Two-photon Rabi model with a Kerr term: can a converged truncation be trusted?

A doublet (σz = ±1, σ₊ = σ₋† = |↑⟩⟨↓|) couples to an untruncated oscillator a. In units of a's quantum,
H = a†a + 10σz + 0.0005a†²a² + 0.45(a² + a†²)(σ₊ + σ₋).
Among the states that H connects to |0,↓⟩ (no quanta), the lowest level seems to settle when a few are kept. Is that plateau the sector's ground energy?

Bounds are rounded outwards (lower ones down, upper ones up). Gaps and percentages come from the printed numbers, and the percentage for the plateau is rounded up.

a²σ₊ annihilates |0,↓⟩, and a†²σ₊ and a†²σ₋ alternately generate |0,↓⟩, |2,↑⟩, |4,↓⟩, |6,↑⟩, |8,↓⟩, …. In this chain d(n) = ⟨n|H|n⟩ and β(n) = ⟨n−1|H|n⟩², counting sites from 0.
|4j,↓⟩: d(2j) = 4j − 10 + 0.0005(4j)(4j−1) = 0.008j² + 3.998j − 10, β(2j) = 0.2025(4j)(4j−1).
|4j+2,↑⟩: d(2j+1) = (4j+2) + 10 + 0.0005(4j+2)(4j+1) = 0.008j² + 4.006j + 12.001, β(2j+1) = 0.2025(4j+2)(4j+1).
Thus d = −10, 12.001, −5.994, 16.015, −1.972, 20.045, 2.066, 24.091, … and β = 0, 0.405, 2.43, 6.075, 11.34, 18.225, 26.73, 36.855, ….

Cut after sites 1, 2, 3, 4, 6 and 8, the chain gives the upper bounds −10.01839287, −10.01891094, −10.01894377, −10.01894578, −10.01894597 and −10.01894597.

Further along, a flat wave of alternating sign has about this energy:
n | (d(n) + d(n+1))/2 | β(n+1) | β(n+2) | mean d minus both √β
2 | 5.0105 | 6.075 | 11.34 | −0.822
4 | 9.0365 | 18.225 | 26.73 | −0.403
10 | 21.2105 | 93.555 | 111.78 | 0.966
20 | 41.8205 | 348.705 | 383.13 | 3.57
40 | 84.2405 | 1345.005 | 1411.83 | 9.99
100 | 221.1005 | 8221.905 | 8385.93 | 38.9
200 | 481.2005 | 32643.405 | 32969.43 | 119
400 | 1121.4005 | 130086.405 | 130736.43 | 399

For any weight q > 0, a link can lower the energy by at most qψ(n)² + (β/q)ψ(n−1)², by a completed square. So H ≥ diag R, with R(n) = d(n) − q(n) − β(n+1)/q(n+1) and q(0) = 0. The weights q(2j) = 0.75(4j) and q(2j+1) = 0.9(4j+2) give
R(2j) = 0.008j² + 3.998j − 10 − 0.75(4j) − 0.225(4j+1) = 0.008j² + 0.098j − 10.225,
R(2j+1) = 0.008j² + 4.006j + 12.001 − 0.9(4j+2) − 0.27(4j+3) = 0.008j² − 0.674j + 9.391.
So the lowest energy is E ≥ R(0) = −10.225.

Now keep up to 6 sites exact. For the tail, q(2j) = 0.625(4j) and q(2j+1) = 0.75(4j+2) give
R(2j) = 0.008j² + 3.998j − 10 − 0.625(4j) − 0.27(4j+1) = 0.008j² + 0.418j − 10.27,
R(2j+1) = 0.008j² + 4.006j + 12.001 − 0.75(4j+2) − 0.324(4j+3) = 0.008j² − 0.29j + 9.529.
Beyond site 5, R(n) ≥ R(6) = −8.944 ≥ x = −10.01896, so there the pivots of H − x, eliminated inwards by p(n) = d(n) − x − β(n+1)/p(n+1), are at least q(n). From q(6) = 7.5, rounding down:
p(5): 30.06396 − 26.73/7.5 → 26.49996
p(4): 8.04696 − 18.225/26.49996 → 7.35922
p(3): 26.03396 − 11.34/7.35922 → 24.49303
p(2): 4.02496 − 6.075/24.49303 → 3.77693
p(1): 22.01996 − 2.43/3.77693 → 21.37658
p(0): 0.01896 − 0.405/21.37658 → 0.00001
All are positive, so E ≥ −10.01896. Each row below is a separate certificate, whose pivots keep more digits than the worked ones. With S = d(0) − E ≈ 0.0189:
last site kept | lower (pivots) | upper (chain cut there) | gap/S | time
1 | −10.01925 | −10.01839 | 0.046 | 3 ms
2 | −10.01919 | −10.01891 | 0.015 | 5 ms
3 | −10.0189472 | −10.0189437 | 1.9e-4 | 2 ms
4 | −10.01894673 | −10.01894578 | 5.0e-5 | 3 ms
5 | −10.018945983 | −10.018945956 | 1.4e-6 | 3 ms

So the plateau is the lowest level, to within 0.00007% of S. The last trial state peaks on site 0, |0,↓⟩, with ⟨a†a⟩ ≈ 0.00239 and ⟨σz⟩ ≈ −0.998 (uncertified). The first bound is short by 1090% of S.